Two-mode Dicke model of 4 + 4 qubits with a direct dipole coupling

Qubits with Pauli matrices X, Y, Z form groups of N = 4 and 4, and Σₛ sums over group s. They couple to two untruncated modes through q = a + a†, q′ = b + b† and yₛ = ΣₛXᵢ/√Nₛ. In units of a's quantum,
H = a†a + 4b†b + 0.125Σ₁Zᵢ + Σ₂Zᵢ + 0.4qy₁ + 0.25qy₂ + 0.4q′y₂ + 0.1y₂².
Enclose the ground energy E over all spin sectors, and ⟨q²⟩.

Bounds are rounded outwards (lower ones down, upper ones up), and product states' energies are rounded up. Gaps come from the printed numbers.

With |A|² = A†A, a†a = |a − a†|²/4 + q²/4 − 1/2, so the commuting coordinates x = (q, q′, y₁, y₂) have the potential xᵀKx/4, with K = [1, 0, 0.8, 0.5; 0, 4, 0, 0.8; 0.8, 0, 0, 0; 0.5, 0.8, 0, 0.4]. The qubits' splittings are Δ = 0.25, 2. If each group were an oscillator (Holstein–Primakoff), the squared frequencies would be the eigenvalues of diag(1, 4, 0.25, 2)(K + diag(0, 0, 0.25, 2)), so z⁴ − 21.8625z³ + 93.1825z² − 66.10075z − 7.4888 = 0 and z ≈ −0.0991, 1.02, 4.50, 16.4. A negative root means that ⟨X⟩ = 0 is unstable at large N, so there is no estimate. A product state with ⟨X⟩ = 0.938, 0.195, and each mode in its best Gaussian state, gives E ≤ −4.7101. Ritz's method on 12400 permutation-symmetric states about ⟨X⟩ = 0 gives E ≤ −4.7840, a gain of C ≈ 0.0739.

From below, subtract |A|²/4 for one operator A on each mode and each qubit, as if the ground state were a Gaussian in x.
For a: A = (a − a†) + 0.959q − 0.008q′ + 0.822y₁ + 0.167y₂. Its commutator leaves (0.959 − 1)/2 = −0.0205.
For b: A = 2(b − b†) − 0.016q + 1.991q′ + 0.011y₁ + 0.265y₂. Its commutator leaves (3.982 − 4)/2 = −0.009.
For a qubit of group 1: A = −icY + 0.854(X − y₁/√4) + (0.157q + 0.001q′ + 0.2y₁ − 0.012y₂)/√4. Its own X has the weight 0.854 + (0.2 − 0.854)/4 = 0.6905, so c = 0.25/0.6905 ≈ 0.36206 makes the commutator supply 0.125Z. In the sum over the group, Σ(X − y/√N)² = N − y² and its cross terms cancel, so the group costs 4(c² + 0.854²)/4 ≤ 0.8605.
For a qubit of group 2: A = −icY + 1.406(X − y₂/√4) + (0.229q + 0.181q′ − 0.091y₁ + 1.507y₂)/√4. Its own X has the weight 1.406 + (1.507 − 1.406)/4 = 1.43125, so c = 2/1.43125 ≈ 1.3974, and the cost is 4(c² + 1.406²)/4 ≤ 3.9296.
Let W's rows be the linear forms in x that end each A. What is left of K is
K + diag(0, 0, 0.854², 1.406²) − WᵀW = [0.002973, −0.002078, 0.001317, 0.000868; −0.002078, 0.003093, 0.000946, 0.000966; 0.001317, 0.000946, 0.00523, −0.000652; 0.000868, 0.000966, −0.000652, 0.007529].
That is positive semidefinite, with the nonzero pivots 0.0030, 0.0016, 0.0025, 0.0026, so E ≥ −0.0205 − 0.009 − 0.8605 − 3.9296 = −4.8196.

With more digits, and with parts of W left out:
restriction | lower bound | gap/C | time
no x in the modes' A (adiabatic) | −7.214 | 33 | 10 ms
W diagonal | −6.036 | 17 | 20 ms
no q or q′ in the qubits' A | −4.872 | 1.2 | 10 ms
no y in the modes' A | −5.205 | 5.7 | 10 ms
no restriction | −4.8123 | 0.38 | 10 ms

Re-optimized squares give H + 0.05q² ≥ −4.6584 and H − 0.05q² ≥ −5.0477. Subtracting E ≤ −4.784 and dividing shows 2.512 ≤ ⟨q²⟩ ≤ 5.274 in the ground state, where a's vacuum has 1.

With one thing changed, and C taken afresh in each row:
change | product state's ⟨X⟩ | its energy | oscillator estimate | E | gap/C
mode–qubit couplings × 0.25 | 0, 0 | −4.400000 | −4.415612 | [−4.414605, −4.414591] | 9.6e-4
× 0.5 | 0, 0 | −4.40000 | −4.45787 | [−4.45334, −4.45295] | 0.0074
× 0.75 | 0.76, 0.082 | −4.4470 | unstable | [−4.5540, −4.5463] | 0.078
× 1.5 | 0.991, 0.519 | −5.893 | unstable | [−6.006, −5.972] | 0.43
× 2 | 0.998, 0.8 | −8.293 | unstable | [−8.402, −8.351] | 0.88
each N × 4 | 0.938, 0.187 | −19.129 | unstable | [−19.222, −19.189] | 0.55
each N × 20 | 0.938, 0.186 | −96.034 | unstable | [−96.124, −96.093] | 0.53